The 3dσ level of FN¹⁵⁺ at R = 0.8 bohr

An electron in ℝ³ has H = −½Δ − 9/r_A − 7/r_B in atomic units, with A and B fixed 0.8 apart. In ξ = (r_A+r_B)/0.8 and η = (r_B−r_A)/0.8, 3dσ has axial angular momentum m = 0, no node in ξ and 2 nodes in η. We enclose the 3dσ eigenvalue E.

Bounds are rounded outwards (lower ones down, upper ones up). Gaps and percentages come from the printed numbers, unless stated otherwise.

At R = 0 the level is the 3d state of charge 16, at −128/9. 1sσ, 2pσ and 3dσ never cross, so at large R they end at −81/2 (n = 1 on A), −49/2 (n = 1 on B) and −81/8 (n = 2 on A), 3dσ with parabolic numbers n₁ = 0, n₂ = 1.

With E = −(25/8)p², 2r_Ar_B(H−E) splits into
X = −∂(ξ²−1)∂ + p²(ξ²−1) − 12.8ξ on ξ > 1 and Y = −∂(1−η²)∂ + p²(1−η²) − 1.6η on |η| < 1.
Let α be X's lowest eigenvalue, and β Y's third. Both grow with p, and they cancel at the p of 3dσ. So any p and λ with α ≥ λ ≥ −β prove E ≥ −(25/8)p², and the reverse inequalities prove the reverse.

For a lower bound take p = 2.55 and λ = −9.5, and put ν = 12.8/2p = 128/51 and x = 5.1(ξ−1). Expand in Laguerre functions, f = e^(−x/2) Σ cₖLₖ(x). X is the diagonal 10.2(k+1/2) − ν(ν−1) − 12.8, plus D†D with D = x d/dx + x/2 − 77/51. D†D is a sum of squares that link neighbouring k. Dropping the squares that reach k ≥ 2 can only lower X + 9.5. It leaves a diagonal tail ≥ 18.4 and this form, exact in the proof and rounded here:
−1.989c₀² + 8.211c₁² + (1.510c₀ + c₁)².
Gaussian elimination, here and below on the exact form, gives the pivots 0.290 (c₀), 1.36 (c₁). Each negative one counts an eigenvalue under λ, and with no negative pivot, α ≥ −9.5.

On series Σ (2l+1)uₗPₗ(η) of Legendre polynomials, Y − 9.5 has the form Σ [(2l+1)(l²+l−11.1)uₗ² + 1.6(l+1)(uₗ−uₗ₊₁)² + 6.5025(l+1)(l+2)(uₗ−uₗ₊₂)²/(2l+3)]. Dropping the squares that reach l ≥ 6 leaves a tail ≥ 30.9 and this symmetric 6×6 band matrix:
l | diagonal | to l+1 | to l+2 | pivot
0 | −5.165 | −1.6 | −4.335 | −5.17
1 | −14.70 | −3.2 | −7.803 | −14.2
2 | −2.018 | −4.8 | −11.15 | 1.86
3 | 39.75 | −6.4 | −14.45 | 36.4
4 | 105.6 | −8 | – | 15.8
5 | 230.4 | – | – | 201
With 2 negative pivots, β ≥ 9.5 and E ≥ −(25/8)(2.55)² ≥ −20.33.

For an upper bound keep every square, but set the coefficients with k ≥ 2 or l ≥ 6 to zero, which can only raise α and β. At p = 2.52, λ = −9.5 and ν = 160/63, X + 9.5 gives
−2.170c₀² + 7.910c₁² + (1.540c₀ + c₁)² + (0.5397c₁)²,
which is about −1.2 at (c₀, c₁) = (5, −1), so α < −9.5. Y − 9.5 gives Σ [(2l+1)(l²+l−11.1)uₗ² + 1.6(l+1)(uₗ−uₗ₊₁)² + 6.3504(l+1)(l+2)(uₗ−uₗ₊₂)²/(2l+3)]:
l | diagonal | to l+1 | to l+2 | pivot
0 | −5.266 | −1.6 | −4.234 | −5.27
1 | −14.88 | −3.2 | −7.620 | −14.4
2 | −2.38 | −4.8 | −10.89 | 1.28
3 | 39.23 | −6.4 | −14.11 | 32.0
4 | 122.7 | −8 | – | −16.7
5 | 260.1 | – | – | 291
With 3 negative pivots, β < 9.5 and E < −19.84.

Keeping N Laguerre and L Legendre terms, and tuning p, gives these bounds on E. The spreads are the distances between the two bounds on α, and on β, at the true p.
N | L | α spread | β spread | lower | upper | gap/(−E) | time
0 | 0 | – | – | −63.3 | none | – | 6 ms
2 | 4 | 0.007 | 2 | −24.7 | −19.5 | 26% | 8 ms
2 | 6 | 0.007 | 0.03 | −20.135 | −20.039 | 0.48% | 7 ms
3 | 8 | 1×10⁻⁵ | 6×10⁻⁵ | −20.04530 | −20.04510 | 0.0010% | 7 ms
4 | 10 | 2×10⁻⁷ | 4×10⁻⁸ | −20.04511857 | −20.04511805 | 2.6×10⁻⁶% | 8 ms
The first row, with no squares, solves 2p + 6.4/p − 40.96/p² = 8.4. With long cuts but one whole group of squares omitted, the bound is −43.8 without p²(1−η²) (119% too low), −24.0 without D†D (20% too low) and −24.0 without 1.6(1−η) (20% too low).

Uncertified, the eigenfunctions of X and Y for 3dσ have ⟨ξ⟩ = 1.272, ⟨ξ²⟩ = 1.687, ⟨η⟩ = 0.042 and ⟨η²⟩ = 0.382. So ⟨1/r_A⟩ = (5/2)(1.272 + 0.042)/(1.687 − 0.382) = 2.52, ⟨1/r_B⟩ = (5/2)(1.272 − 0.042)/(1.687 − 0.382) = 2.36. Their unrounded values give ⟨−½Δ⟩ = 19.1 and, by the virial theorem, dE/dR = 1.2.

Changing the number of ξ nodes from 0, cuts that reach a gap of 0.01% before rounding give:
level | ξ, η nodes | p | N | L | E
3dσ | 0, 2 | 2.5 | 3 | 7 | [−20.047, −20.045]
4dσ | 1, 2 | 1.8 | 4 | 7 | [−9.9109, −9.9106]
5dσ | 2, 2 | 1.4 | 5 | 6 | [−5.9755, −5.9748]
6dσ | 3, 2 | 1.1 | 7 | 6 | [−4.0139, −4.0137]
7dσ | 4, 2 | 0.96 | 11 | 6 | [−2.8874, −2.8872]
Written as −256/(2(n−δ)²), their midpoints have the quantum defects δ ≈ 0.473, 0.406, 0.372, 0.353 and 0.342.